Gap of a frustration-free condensate with 4 modes

N bosons with annihilators a, b, c, d have the Hamiltonian H/N, where H = B₁†B₁ + B₂†B₂ + B₃†B₃ + B₄†B₄ + B₅†B₅ + B₆†B₆ + B₇†B₇ and
B₁ = ab − 2ac
B₂ = 4ad − b²
B₃ = 2ad − bc
B₄ = ad − c²
B₅ = b² − 4c²
B₆ = bc − 2c²
B₇ = bd − 2cd
Bound the least nonzero level Δ as N → ∞.

All bounds are rounded outwards (lower ones down, upper ones up).

H is a sum of positive terms hᵢⱼ, one for each pair of particles. On monomials in the creation operators it acts by differentiation, and is an integer matrix. It conserves n(b) + n(c) + 2n(d). Two particles: H = [[1,−2], [−2,4]] on ab,ac; H = [[21,−8,−2,−2], [−4,4,0,−8], [−2,0,2,−4], [−1,−8,−2,42]] on ad,b²,bc,c²; H = [[1,−2], [−2,4]] on bd,cd; and H = 0 on any other pair. So a pair term has norm at most 43.801.

Upper bounds. A condensate φ on which every B vanishes has zero energy. Move one boson to an eigenvector of the weighted sum of ∇B∇Bᵀ/|φ|². That state is an eigenstate of H/N up to an error of order 1/√N, so each nonzero eigenvalue x is at least Δ. A search for condensates with low x gave these examples. By amplitudes a:b:c:d,
1:0:0:0 has [[0,0,0,0], [0,1,−2,0], [0,−2,4,0], [0,0,0,21]], x²(x − 5)(x − 21) = 0, so Δ ≤ 5.
0:0:0:1 has [[21,0,0,0], [0,1,−2,0], [0,−2,4,0], [0,0,0,0]], x²(x − 5)(x − 21) = 0, so Δ ≤ 5.
1:12:6:36 has [[27216,−3888,−1296,756], [−3888,2521,−3746,−108], [−1296,−3746,7924,−36], [756,−108,−36,21]]/1477, x²(311647x² − 7950902x + 39089319) = 0, so Δ ≤ 6.650.
1:2:1:1 has [[21,−18,−6,21], [−18,36,−36,−18], [−6,−36,84,−6], [21,−18,−6,21]]/7, x²(7x² − 162x + 864) = 0, so Δ ≤ (81 − 3√57)/7 ≤ 8.336.
1:4:2:4 has [[336,−144,−48,84], [−144,153,−162,−36], [−48,−162,372,−12], [84,−36,−12,21]]/37, x²(1369x² − 32634x + 193617) = 0, so Δ ≤ (441 − 12√6)/37 ≤ 11.13.

Lower bounds. H² sums products of pair terms that coincide (≥ 0), share one particle (T) or are disjoint (R ≥ 0). If T + tR ≥ κH for n particles and some fixed t, averaging over the n-subsets of N particles gives T + tR(n − 3)/(N − 3) ≥ κH(N − 2)/(n − 2). For large N the left side is at most H², so Δ ≥ κ/(n − 2). For n = 3, κ is the least generalized eigenvalue away from the zero mode. On the classes of connected states on which H acts, leaving out repeated spectra:
a²b,a²c: H = [[2,−4], [−4,8]], T = [[10,−20], [−20,40]], κ = 5
a²d,ab²,abc,ac²: H = [[42,−8,−2,−2], [−8,6,−2,−8], [−4,−4,7,−8], [−2,−8,−4,50]], T = [[882,−176,−32,−50], [−176,50,8,−56], [−64,16,56,−224], [−50,−56,−112,722]], 201κ³ − 7976κ² + 87127κ − 174968 = 0, κ = 2.576
abd,acd,b³,b²c,bc²,c³: H = [[23,−4,−24,−4,−2,0], [−4,29,0,−8,−4,−6], [−4,0,12,0,−8,0], [−2,−4,0,8,−4,−24], [−1,−2,−24,−4,46,−12], [0,−1,0,−8,−4,126]], T = [[162,−168,−240,0,140,144], [−168,384,192,−32,−152,−528], [−40,32,96,0,−96,96], [0,−16,0,168,24,−2064], [70,−76,−288,24,512,−1440], [24,−88,96,−688,−480,10608]], κ = 1.892
So Δ ≥ 1.89.
For n = 4, t = 1, κ is the least generalized eigenvalue away from the zero mode. On the classes of connected states on which H acts, leaving out repeated spectra:
a³b,a³c: H = [[3,−6], [−6,12]], T + R = [[30,−60], [−60,120]], κ = 10
a³d,a²b²,a²bc,a²c²: H = [[63,−8,−2,−2], [−12,8,−4,−8], [−6,−8,12,−12], [−3,−8,−6,58]], T + R = [[2646,−352,−64,−100], [−528,124,−12,−96], [−192,−24,194,−552], [−150,−96,−276,1588]], 100κ³ − 7950κ² + 180927κ − 987014 = 0, κ = 7.962
a²bd,a²cd,ab³,ab²c,abc²,ac³: H = [[45,−6,−24,−4,−2,0], [−6,54,0,−8,−4,−6], [−8,0,15,−2,−8,0], [−4,−8,−6,14,−8,−24], [−2,−4,−24,−8,55,−18], [0,−2,0,−8,−6,138]], T + R = [[1300,−524,−816,−40,102,168], [−524,2026,288,−256,−240,−726], [−272,96,270,0,−168,192], [−40,−256,0,370,−176,−2376], [102,−240,−504,−176,1494,−2712], [56,−242,192,−792,−904,13782]], κ = 7.170
the 9 states connected to a²d²: κ = 5.745
So Δ ≥ 2.87.

Lower bounds on Δ as n grows. Knabe's version uses only the n-particle gap ε and the pair term's norm, and the other columns are κ/(n − 2):
n | largest matrix | gap ε of H ≥ | Knabe (ε − 43.801)/(n − 2) | t = 0 | t = 1 | t = 100 | seconds
3 | 6 | 6.467 | none | 1.89 | 1.89 | 1.89 | 0.06
4 | 9 | 12.38 | none | 2.17 | 2.87 | 4.60 | 0.09
5 | 12 | 20 | none | 2.41 | 3.70 | 5 | 0.09
7 | 20 | 30 | none | 2.76 | 4.951 | 5 | 0.1
10 | 36 | 45 | 0.149 | 3.08 | 5 | 5 | 0.3
15 | 72 | 70 | 2.01 | 3.27 | 5 | 5 | 1
25 | 182 | 119.9 | 3.30 | 3.31 | 4.99999 | 4.99999 | 2

So Δ = 5 exactly. A worst state (uncertified) at n = 25, t = 100 has mean composition 96:1:3:≈0%, against 100:0:0:0% for the nearest tied best condensate above.